Certifying the spin gap of a C₁₂H₁₂ non-Kekulé diradical with one hexagon in the Pariser–Parr–Pople model

The molecule is C₁₂H₁₂, with the SMILES [CH2]C=CC([CH2])=Cc1ccccc1. Its 12 carbons, numbered in that order, have one π orbital each, and the 12 bonds are 1–2–3–4–5, 6–7–…–12, 4–6 and 7–12. The Hamiltonian is H = −t Σ hᵢⱼ + U Σ nᵢ↑nᵢ↓ + Σ Vᵢⱼ(nᵢ − 1)(nⱼ − 1), where hᵢⱼ = Σσ (c†ᵢσ cⱼσ + h.c.) hops along a bond. Here t = 2.4 eV and U = 11.26 eV. The geometry is idealized as flat, with bonds of 1.4 Å, regular rings, radial bonds from the rings and 120° angles in the chains; 1–2–3–4, 2–3–4–6, 3–4–6–7 and 4–6–7–12 are trans. The last sum has each pair of atoms once. At r Å apart, Vᵢⱼ is Ohno's form U/√(1 + (Ur/14.4)²) rounded to 0.01 eV, which at the shortest distances gives 7.59 eV at 1.40 Å, 5.25 eV at 2.425 Å and 4.68 eV at 2.80 Å.

For 12 π electrons in this finite lattice model, E(S) is the lowest energy with total spin S. Which spin lies lowest, and by how much?

Bounds are rounded outwards (lower ones down, upper ones up). Gaps and ratios come from the rounded numbers.

The Hückel levels are ±5.259, ±4.455, ±3.178, ±2.400 (twice) and 0 (twice) eV, so 12 free electrons leave an open shell, with two in the two orbitals at 0 eV. That level is spanned by |1⟩ − |3⟩ + |5⟩ and 2|1⟩ − 2|3⟩ + 2|6⟩ − |8⟩ + |10⟩ − |12⟩. Atoms 1, 3, 5, 6, 8, 10 and 12 form one sublattice, against five in the other, so Ovchinnikov's rule suggests S = 1. The table has the first four of the seven possible spins.

S | multiplets | free electrons | E(S) ≤ (Lanczos vector)
0 | 226,512 | −35.38 | −25.043
1 | 382,239 | −35.38 | −25.497
2 | 196,625 | −30.58 | −21.869
3 | 44,044 | −25.78 | −17.868

The trial states suggest Δ = E(0) − E(1) ≈ 0.454 eV, but a positive lower bound on Δ needs a lower bound on E(0) above −25.497 eV. We minimize ⟨H⟩ over moments for which ⟨A†B⟩ is a positive semidefinite matrix, and verify the dual solution in interval arithmetic. The sector enters as ⟨A†Z⟩ = 0 for Z = Σnᵢ − 12 and the total Sᶻ − S and S⁺, which annihilate a multiplet's top state. Moments are averaged over particle–hole conjugation. Rung 0 draws A and B from 1, cᵢσ, nᵢ, nᵢ↑nᵢ↓, cᵢ↑cᵢ↓ and the spins Sᵢ, and each later rung adds a family, all together with adjoints, spin-rotated images and i ↔ j.

rung | added | moments | seconds | E(0) ≥ | E(1) ≥ | Δ ≥ | Δ ≤
0 | – | 311 and 552 | 0.6 | −35.383 | −35.383 | −9.886 | 10.340
1 | nᵢ↓cᵢ↑ on the 12 atoms | 408 and 750 | 0.9 | −30.560 | −29.964 | −5.063 | 4.921
2 | c†ᵢσ cⱼσ′ and cᵢσ cⱼσ′ on the 12 bonds | 882 and 1874 | 7.4 | −27.124 | −26.613 | −1.627 | 1.570
3 | Sᶻᵢcⱼ↑ + S⁻ᵢcⱼ↓ on the 12 bonds | 1226 and 2562 | 15 | −26.484 | −26.398 | −0.987 | 1.355
4 | nᵢcⱼ↑ on the 12 bonds | 1778 and 3680 | 36 | −26.137 | −26.072 | −0.640 | 1.029

No rung proves Δ > 0: the last leaves 1.094 eV between the bounds on E(0), which is 2.4 times the expected gap. The differences of each rung's two lower bounds, −0.596, −0.511, −0.086 and −0.065 eV from rung 1 on, are only estimates, and rungs 1, 2, 3 and 4 have the sign opposite to the trial states'.

Fixing Sᶻ = 0 alone could never prove this order, since the triplet has such a component too. At rung 2 the bound with no condition on the spin is −27.216 eV, against −27.124 eV for S = 0.

Some uncertified moments at rung 4, beside the trial states', are:

moment | S = 0, optimum | S = 0, trial | S = 1, optimum | S = 1, trial
⟨Sᶻ₁⟩ | 0.000 | 0.000 | 0.228 | 0.229
⟨Sᶻ₂⟩ | 0.000 | 0.000 | −0.067 | −0.078
⟨Sᶻ₃⟩ | 0.000 | 0.000 | 0.231 | 0.252
⟨Sᶻ₄⟩ | 0.000 | 0.000 | −0.075 | −0.089
⟨Sᶻ₅⟩ | 0.000 | 0.000 | 0.311 | 0.313
⟨Sᶻ₆⟩ | 0.000 | 0.000 | 0.238 | 0.277
⟨Sᶻ₇⟩ | 0.000 | 0.000 | −0.026 | −0.044
⟨Sᶻ₈⟩ | 0.000 | 0.000 | 0.064 | 0.067
⟨h₁₂⟩ | 1.397 | 1.236 | 1.439 | 1.470
⟨h₂₃⟩ | 1.184 | 1.344 | 1.134 | 1.103
⟨h₃₄⟩ | 0.950 | 0.555 | 0.944 | 0.914
⟨h₄₅⟩ | 1.228 | 1.547 | 1.200 | 1.235
⟨h₄₆⟩ | 1.020 | 0.921 | 1.040 | 1.020
⟨h₆₇⟩ | 1.024 | 0.945 | 0.958 | 0.881
⟨h₇₈⟩ | 1.092 | 1.107 | 1.112 | 1.135
⟨h₇,₁₂⟩ | 1.088 | 1.097 | 1.109 | 1.128
electrons per orbital at −3.178 | 1.947 | 1.932 | 1.941 | 1.934
electrons per orbital at −2.400 | 1.923 | 1.910 | 1.913 | 1.923
electrons per orbital at 0.000 | 1.000 | 1.000 | 1.000 | 1.000
electrons per orbital at 2.400 | 0.077 | 0.090 | 0.087 | 0.077

For the plain Hubbard model on the same graph, in units of t, the first rungs give these lower bounds on Δ.

model | E(1) ≤ | E(0) ≤ | difference | rung 1 | rung 2 | rung 3
Hubbard, U = 1t | −12.139 | −12.019 | 0.120 | −0.336 | −0.320 | −0.102
Hubbard, U = 2t | −9.957 | −9.777 | 0.180 | −0.686 | −0.630 | −0.216
Hubbard, U = 4t | −6.821 | −6.641 | 0.180 | −1.189 | −1.071 | −0.404